Sum-rule bounds on the polarizability of BeH₂

BeH₂ is linear, in the order H–Be–H along z. It has Be–H = 1.33 Å. Ĥ is the Coulomb Hamiltonian of 4 electrons in all 23 cc-pVDZ orbitals outside a frozen core of 2 electrons, where Hartree–Fock (RHF) fills 2σg² 1σu². Its rounded integrals define a finite-basis problem, not the continuum one. Energies are in Eh, with totals counted from E(RHF) = −15.767 Eh. The lowest Fock levels are 2σg −0.489 (57% on H), 1σu −0.447 (51% on H), 1πu 0.070 (100% on Be), 3σg 0.153, 2σu 0.182 and 4σg 0.337. Percentages are uncertified weights of orbitals on sets of like atoms and, below, of vectors in excitations i → a of the RHF determinant (only the largest are listed).

ψ is the lowest of 3326 ¹Ag states (in D₂h). An excited state n, at ω above it, has strength s = |⟨n|Z|ψ⟩|², where Z sums the electrons' coordinates. Bound α_zz = 2Σs/ω, and likewise α_xx, in atomic units, from the sums m_k = Σsωᵏ, which are expectation values in ψ, and a sharp floor under ω. Bounds are rounded outwards. Widths are taken from the printed bounds; other table entries, intermediate steps and diagnostics use unrounded values.

Z takes ψ into 3183 excited ¹B₁u states, as 51% 1σu → 4σg, 19% 2σg → 3σu and 17% 1σu → 3σg. The lowest (90% 1σu → 3σg) has ω ≥ Δ = 0.389. Both ψ and Δ come from an untimed diagonalization, and are then verified. The sums are m₀ = 4.07821, m₁ = 2.07973, m₂ = 1.18847 and m₃ = 0.858014. Putting every ω at Δ gives Unsöld's α_zz ≤ 2m₀/Δ = 8.1564/0.389 ≈ 21.0. The mean is a₁ = m₁/m₀ = 0.50996, so by convexity α_zz ≥ 8.1564/0.50996 ≈ 15.9. With the variance b₁² = m₂/m₀ − a₁² ≈ 0.03136, the worst case is a 2×2 matrix with elements a₁, b₁ and a* that has one level at Δ. That needs a* = 0.389 + 0.03136/(0.50996 − 0.389) ≈ 0.648, so α_zz ≤ 8.1564/(0.50996 − 0.03136/0.6482) ≈ 17.7. From m₃ the true element is a₂ ≈ 1.460, and 8.1564/(0.50996 − 0.03136/1.460) ≈ 16.69 is a lower bound again. In general the sums through m_2k fix k Lanczos steps, and α_zz = 2m₀/(a₁ − b₁²/(a₂ − b₂²/…)). As the derivatives of 1/ω alternate in sign, this is too low when cut off after a_k (Gauss), and too high when closed by the a* that puts a pole at Δ (Radau):
k | a_k | b_k | a* | α_zz ≥ | ≤ | width/middle
1 | 0.5100 | 0.1771 | 0.6482 | 15.9 | 17.7 | 11%
2 | 1.460 | 0.9121 | 1.414 | 16.69 | 17.21 | 3.1%
3 | 2.568 | 1.264 | 1.773 | 16.90 | 17.09 | 1.1%
4 | 3.244 | 1.408 | 1.735 | 16.979 | 17.043 | 0.38%
5 | 3.513 | 1.779 | 2.170 | 17.001 | 17.027 | 0.15%
6 | 3.963 | 1.884 | 2.368 | 17.010 | 17.021 | 0.065%
7 | 4.741 | 2.203 | 2.434 | 17.0133 | 17.0178 | 0.026%

The 7 steps take 71 ms. At k = 2, Gauss puts the rounded strengths 3.950 at 0.478 and 0.128 at 1.492, and Radau 2.221 at 0.389, 1.838 at 0.637 and 0.019 at 2.358. The uncertified spectrum's main lines are 1.02 at 0.389 (90% 1σu → 3σg), 1.55 at 0.460 (68% 2σg → 2σu) and 0.870 at 0.512 (66% 1σu → 4σg). Radau's pole at Δ gives 66% of its bound, and the real level 31% of α_zz. The upper side has 37% of the unrounded slack. The oscillator strengths sum to 2m₁ = 4.16, against 4 active electrons.

X takes ψ into 2898 excited ¹B₃u states, as 53% 2σg → 1πu, 36% 1σu → 1πg and 4.3% 2σg → 3πu. The lowest (88% 2σg → 1πu) has ω ≥ Δ = 0.322. Here m₀ = 3.571, so α_xx ≤ 7.143/0.322 ≈ 22.2, and then:
k | a_k | b_k | a* | α_xx ≥ | ≤ | width/middle
1 | 0.5967 | 0.3827 | 0.8552 | 11.9 | 16.8 | 34%
2 | 1.309 | 0.5974 | 1.108 | 14.7 | 16.0 | 8.5%
3 | 1.263 | 0.5929 | 2.597 | 15.73 | 15.91 | 1.1%
4 | 3.188 | 1.085 | 2.314 | 15.868 | 15.899 | 0.20%

By each table's last row, the anisotropy α_zz − α_xx lies in [1.1143, 1.1498], and its sign is settled at k = 2. The mean, (α_zz + 2α_xx)/3, lies in [16.249, 16.272]. For comparison, coupled Hartree–Fock with all electrons and all of cc-pVDZ gives α_zz = 16.7 and α_xx = 15.2 (uncertified). At a frequency ν < 0.389, 2/ω becomes 1/(ω − ν) + 1/(ω + ν). At k = 7, the ν² coefficient of α_zz lies in [81.98, 82.43], and α_zz(ν) in:
ν | k = 1 | k = 2 | k = 7
0.12 | [16.9, 19.3] | [17.80, 18.63] | [18.289, 18.304]
0.23 | [20.0, 25.7] | [21.6, 24.3] | [23.01, 23.14]
0.35 | [30.2, 79.4] | [35.8, 68.3] | [46.2, 53.2]